Weighted cluster bounds for the pair-hopping model on the stacked kagome lattice at n = 2/9

Spin-½ electrons move on an infinite three-dimensional lattice with sites A, B and C in each cell. Each cell's bonds, with the far end's cell offset in brackets, are of two types:
  α: A–B, A–C, B–C, B–A(1,0,0), C–A(0,1,0), B–C(1,−1,0)
  β (between layers): A–A(0,0,1), B–B(0,0,1), C–C(0,0,1)
Each site has six bonds.

  H = Σ_bonds [−t T_ij − W P_ij],

with T_ij = Σ_σ (c†_iσ c_jσ + h.c.), n_i = n_i↑ + n_i↓ and P_ij = c†_i↑ c†_i↓ c_j↓ c_j↑ + h.c. Here t = 1 and W = 2. There are n = 2/9 electrons per site, or 2/3 per cell, and e is the ground-state energy per site. How well do clusters of 2 to 8 sites bound e from below?

Bounds are rounded outwards (lower ones down, upper ones up), and levels are rounded down unless marked “about”. Unless stated otherwise, gaps and percentages come from the printed numbers.

Single bonds. Sharing each site's terms equally among its bonds writes H − μ Σ n_i, with μ = −9.7, as a sum of two-site operators h.
  α, 6 per cell: h = −T_12 − 2 P_12 + (97/60)(n_1 + n_2). Its covalent and even ionic singlets form [[97/30, −2], [−2, 37/30]]. With N = 0 to 4 electrons the lowest levels are 0, 37/60, 67/30 − √5 ≥ −0.0028, 3.85 and 97/15.
  β, 3 per cell: the same h as α.
A cell has ⟨Σ n_i⟩ = 2/3, so e ≥ [6 × (−0.0028) + 3 × (−0.0028) − 9.7 × 2/3]/3 ≥ −2.1640.

Upper bounds come from trial states. Uncorrelated sites, filled at random, have energy 0. A BCS state (on-site pair amplitudes up to 0.28) gives e ≤ −1.4160. Separate rods holding 2/3 of the bonds, in matrix-product states of bond dimension 50, give e ≤ −1.0881. A gap is the distance from a lower bound to −1.4160, relative to the energy 1.4160 gained over the uncorrelated sites.

Anderson's clusters. Averaging a ground state over the lattice's symmetries keeps its energy and gives equivalent terms equal means. All sites are equivalent. So if a cluster operator h has the same total coefficient, for each type of term, as one cell of H − μ Σ n_i, then 3e − (2/3)μ = ⟨h⟩, which is at least the lowest level λ of h over all sectors of particle number and Sᶻ. Each bound has its own best μ, and a cluster's means refer to a mixture of the lowest states of h with the right density. The table gives the lower bound on e when each total is shared equally, and when the shares are optimized. Sites are named by position, so B100 is site B of cell (1,0,0).
row | sites | shape | bonds | largest sector | equal weights | optimized | gap | seconds
(a) | A000 B000 A001 | path | 1α 1β | 9 | −2.3326 | −2.0247 | 43% | <0.1
(b) | A000 B000 A001 B001 | 4-ring | 2α 2β | 36 | −1.9525 | −1.9525 | 38% | <0.1
(c) | A000 B000 C000 A001 | triangle, one dangling site | 3α 1β | 36 | −2.0791 | −1.9165 | 35% | <0.1
(d) | A000 B000 C000 A001 B001 | triangle, 4-ring | 4α 2β | 100 | −1.9661 | −1.8701 | 32% | 0.1
(e) | A000 A001 B001 C001 A002 | triangle, two dangling sites | 3α 2β | 100 | −2.3793 | −1.8700 | 32% | 0.1
(f) | A000 B000 C000 A001 B001 C001 | two triangles, three 4-rings | 6α 3β | 400 | −1.8420 | −1.8420 | 30% | 0.1
(g) | A010 B010 C010 B011 C100 A110 | two triangles, one dangling site | 6α 1β | 400 | −2.5168 | −1.8188 | 28% | 0.3
(h) | A000 B000 C000 A001 B001 C001 A002 | two triangles, three 4-rings, one dangling site | 6α 4β | 1225 | −1.9982 | −1.8125 | 28% | 1
(i) | B010 A011 B011 C011 B012 C101 A111 | two triangles, two dangling sites | 6α 2β | 1225 | −2.3680 | −1.7810 | 26% | 0.9
(j) | A000 B000 C000 A001 B001 C001 A002 B002 | two triangles, four 4-rings | 7α 5β | 4900 | −1.9564 | −1.7969 | 27% | 9
(k) | A010 B010 A011 B011 C011 B012 C101 A111 | two triangles, 4-ring, one dangling site | 7α 3β | 4900 | −2.2150 | −1.7618 | 24% | 9
With equal weights (d), (e), (g), (h), (i), (j) and (k) each lose to some smaller cluster. Optimized, (g) with 6 sites beats every equal-weight row. At equal size, optimized (e) beats (d), (g) beats (f), (i) beats (h) and (k) beats (j) despite having fewer bonds.

Number the sites as listed, from 1. Row (a) has bonds α 12, β 13. Its optimized weights, at μ = −9.11, round to
  h = −6 T_12 − 3 T_13 − 12 P_12 − 6 P_13 + 14.34 n_1 + 9.01 n_2 + 3.98 n_3.
With 0, 1, 2, … electrons the lowest levels are about 0.000, 2.54, −0.002, 6.24, 10.09, 35.98, 54.66. The proved minimum gives e ≥ [−0.0020 − 9.11 × 2/3]/3 ≥ −2.0252. A separate certificate, not shown, has less rounded coefficients, and its own minimum over all particle numbers gives −2.0247.

Row (e) has bonds α 23 24 34, β 12 25. Its optimized weights, at μ = −8.41, round to
  h = −5.8(T_23 + T_24)/2 − 0.2 T_34 − 3(T_12 + T_25)/2 − 16.12(P_23 + P_24)/2 + 4.12 P_34 − 6(P_12 + P_25)/2 + 3.6(n_1 + n_5)/2 + 14.93 n_2 + 6.7(n_3 + n_4)/2.
The levels are about 0.000, 1.04, −0.006, 2.10, 3.24, 5.53, 7.08, 10.36, 12.99, 33.96, 50.46. The proved minimum gives e ≥ [−0.0059 − 8.41 × 2/3]/3 ≥ −1.8709. A separate certificate with less rounded coefficients gives −1.8700.

Row (g) has bonds α 12 13 23 25 26 56, β 24. Its optimized weights, at μ = −8.18, round to
  h = −6.08(T_12 + T_23 + T_25 + T_26)/4 + 0.08(T_13 + T_56)/2 − 3 T_24 − 16.79(P_12 + P_23 + P_25 + P_26)/4 + 4.79(P_13 + P_56)/2 − 6 P_24 + 5.49(n_1 + n_3 + n_5 + n_6)/4 + 14.99 n_2 + 4.06 n_4.
The levels are about 0.000, 0.63, −0.006, 0.65, 0.013, 1.70, 3.08, 5.65, 6.71, 10.59, 12.93, 32.74, 49.08. The proved minimum gives e ≥ [−0.0060 − 8.18 × 2/3]/3 ≥ −1.8198. A separate certificate with less rounded coefficients gives −1.8188.

Row (i) has bonds α 23 24 34 36 37 67, β 13 35. In its certificate, at μ = −8.01, h is the sum over rows of the coefficient times the average of the operators.
operators | equal share | mean at equal shares (uncertified) | optimized coefficient, rounded
T_ij on α bonds, total −6:
  T_23, T_34, T_36, T_37 | 2/3 | 0.45 | −6.07
  T_24, T_67 | 1/3 | 0.19 | 0.07
P_ij on α bonds, total −12:
  P_23, P_34, P_36, P_37 | 2/3 | 0.20 | −16.8
  P_24, P_67 | 1/3 | 0.08 | 4.8
n_i, total 24.03:
  n_1, n_5 | 2/7 | 0.16 | 3.71
  n_2, n_4, n_6, n_7 | 4/7 | 0.13 | 5.65
  n_3 | 1/7 | 0.73 | 14.67
The terms that leave no choice add −3(T_13 + T_35)/2 − 6(P_13 + P_35)/2.
The levels are about 0.000, 0.58, −0.004, 0.69, 0.16, 1.42, 2.47, 4.46, 6.03, 8.36, 9.95, 12.40, 14.01, 32.41, 48.06. The proved minimum gives e ≥ [−0.0039 − 8.01 × 2/3]/3 = −1.7813. A separate certificate with less rounded coefficients gives −1.7810. Equal weights let ⟨n_3⟩ exceed ⟨n_2⟩ by 0.60, and the optimum brings both to about 0.22.

Reweighting (i) gains 0.5870, or 62% of its gap at equal weights. By the unrounded bounds of separate runs, reweighting only n_i gives 93% of that gain, only P_ij gives 53% and only T_ij gives 21%. Reweighting all but n_i gives 56%, all but P_ij gives 95% and all but T_ij gives 94%.

The gap 0.3650 of (i) splits among the terms of H by the difference of their uncertified means:
term | coefficient per site | mean in the bound | in the best trial state | part of the gap
T_ij on α bonds | −2 | 0.3316 | 0.1644 | 0.334
T_ij on β bonds | −1 | 0.3098 | 0.1472 | 0.163
P_ij on α bonds | −4 | 0.1317 | 0.1569 | −0.101
P_ij on β bonds | −2 | 0.1407 | 0.1562 | −0.031

Result: −1.7618 ≤ e ≤ −1.4160, a gap of 24%. The lower bound comes from row (k), by a separate certificate that is not shown.